Grand potential of free fermions on a two-dimensional net with coordination 3, 5 and 6 at T = 1

The infinite net has sites A to E in each cell (r₁,r₂). The bonds are A–B(−1,0), A–D, A–D(0,−1), B–E, B–E(0,−1), C–C(0,1), C–D, C–E, C–E(0,−1), D–D(0,1), E–E(0,1) and their translates, where a bare letter means cell 0. Spinless fermions hop with the one-particle matrix h, whose elements are −1 on every bond, with site energies −1 on A, C, D, E and 1 on B measured from the chemical potential. With Boltzmann's constant 1, bound W = −3/10 − T ln 2 − Ω, where Ω is the grand potential per site.

Bounds are rounded outwards (lower ones down, upper ones up), and the gaps between them come from the printed numbers.

Over h's eigenvalues ε, Ω = ⟨ε⟩/2 − T⟨ln 2cosh(ε/2T)⟩. So W is the mean of g(x) = ln cosh((1/2)√x) over the spectrum of x = h². As a sum of T ln(1 + x/ν²) over Matsubara frequencies ν, g has derivatives of alternating sign. The absolute entries of h map the site weights (2, 3, 5, 3, 6) to (11, 17, 30, 18, 34), at most 6 times as much, so x ≤ 36.

Summing the squares in a row of hᵏ gives the diagonal of h²ᵏ.
At A, h²: 4×1² = 4; h⁴: 4² + 2×3² + 8×1² = 42; h⁶: 2×13² + 10² + 6² + 6×5² + 8×2² + 10×1² = 666.
At B, h²: 4×1² = 4; h⁴: 4² + 2² + 10×1² = 30; h⁶: 2×11² + 2×6² + 2×5² + 2×4² + 8×2² + 12×1² = 440.
At C, h²: 6×1² = 6; h⁴: 6² + 2×4² + 2×3² + 6×2² + 6×1² = 116.
At D, h²: 6×1² = 6; h⁴: 6² + 4×3² + 3×2² + 8×1² = 92; h⁶: 20² + 2×16² + 14² + 2×13² + 2×8² + 2×6² + 4×5² + 4×3² + 4×2² + 10×1² = 1808.
At E, h²: 7×1² = 7; h⁴: 7² + 4×4² + 2×2² + 10×1² = 131.

For k = 0, 1, …, the moments mₖ = ⟨xᵏ⟩ begin 1, 27/5, 411/5, 9021/5, 228371/5, 6184247/5, 173996373/5, 5014565051/5. The means of (36 − x)xᵏ begin 153/5, 561/5, 1155, 19277, 2037109/5, 48636519/5.

A Gauss, Radau or Lobatto rule replaces the spectrum by a few weighted nodes with the same moments up to order K, fixing none, one or both ends of x's range as nodes. The others are the roots of a polynomial that is orthogonal under the weight which vanishes at those ends. The rule integrates a Hermite interpolant of g, whose remainder has one sign, so rules with a node at 0 give lower bounds and the others upper bounds.
K = 1: Lobatto gives (17/20) g(0) + (3/20) g(36), so W ≥ 0.346.
   Gauss gives g(27/5), so W ≤ 0.563.
K = 2: Radau gives (442/685) g(0) + (243/685) g(137/9), so W ≥ 0.453.
   Radau gives (459/485) g(11/3) + (26/485) g(36) ≈ 0.38021 + 0.12380, so W ≤ 0.505.
K = 3: Lobatto gives 0.5472 g(0) + 0.4240 g(175/17) + 0.02876 g(36) ≈ 0 + 0.403 + 0.066, so W ≥ 0.469.
   Gauss, from the roots of 17x² − 436x + 957, gives 0.8569 g(2.424) + 0.1431 g(23.22) ≈ 0.237 + 0.247, so W ≤ 0.484.
K = 4: Radau, from the roots of 12441x² − 409731x + 2080340, gives 0.4280 g(0) + 0.4831 g(6.272) + 0.08890 g(26.66) ≈ 0 + 0.3080 + 0.1684, so W ≥ 0.4764.
   Radau, from the roots of 94809x² − 1917855x + 3453560, gives 0.8074 g(1.998) + 0.17701 g(18.231) + 0.01554 g(36) ≈ 0.1868 + 0.2577 + 0.0359, so W ≤ 0.4804.
K = 5: Lobatto, from the roots of x² − 28.2894x + 119.405, gives 0.3803 g(0) + 0.50341 g(5.1632) + 0.107646 g(23.1262) + 0.008648 g(36) ≈ 0 + 0.27239 + 0.18509 + 0.01997, so W ≥ 0.4774.
   Gauss, from the roots of 6678321x³ − 276813030x² + 2575265392x − 3201428799, gives 0.714473 g(1.466) + 0.222274 g(11.467) + 0.0632534 g(28.516) ≈ 0.12363 + 0.22967 + 0.12535, so W ≤ 0.4787.

Gaps are relative to the last row's midpoint, W ≈ 0.478, and some odd K are skipped.
K | W ≥ | W ≤ | gap/W
6 | 0.47799 | 0.47836 | 0.077%
7 | 0.478057 | 0.478155 | 0.021%
8 | 0.478096 | 0.478128 | 0.0067%
10 | 0.4781087 | 0.4781119 | 0.00067%
12 | 0.47810985 | 0.47811018 | 6.9×10⁻⁵%
These rules and 20 exact moments took 0.2 s. The high-temperature series begins with about 0.67500 − 0.42813 + 0.62646 − 1.2036 ≈ −0.3303, with growing terms from the second on. At K = 8, knowing only x ≤ 72 gives W ≤ 0.478141, and having no ceiling W ≤ 0.478155, which multiply the gap by 1.4 and 1.8.

Now reverse the hopping's sign on the B–E(0,−1) bonds.
At A, h²: 4×1² = 4; h⁴: 4² + 2×3² + 8×1² = 42; h⁶: 2×13² + 10² + 6² + 6×5² + 3×2² + 10×1² = 646.
At B, h²: 4×1² = 4; h⁴: 4² + 10×1² = 26; h⁶: 2×7² + 2×6² + 2×3² + 4×2² + 12×1² = 216.
At C, h²: 6×1² = 6; h⁴: 6² + 2×4² + 2×3² + 5×2² + 6×1² = 112.
At D, h²: 6×1² = 6; h⁴: 6² + 4×3² + 3×2² + 8×1² = 92; h⁶: 20² + 2×16² + 14² + 2×13² + 2×8² + 2×6² + 4×5² + 4×3² + 2×2² + 10×1² = 1800.
At E, h²: 7×1² = 7; h⁴: 7² + 2×4² + 4×2² + 10×1² = 107; h⁶: 2×20² + 2×18² + 17² + 2×9² + 2×7² + 2×6² + 2×4² + 4×3² + 2² + 10×1² = 2151.
The moments become 1, 27/5, 379/5, 7413/5, 169011/5, 4165687/5, …, first differing at m₂. With the same K for both models, it takes K = 4 to prove that this lowers Ω, by W ≥ 0.4818 against the old bound, W ≤ 0.4804.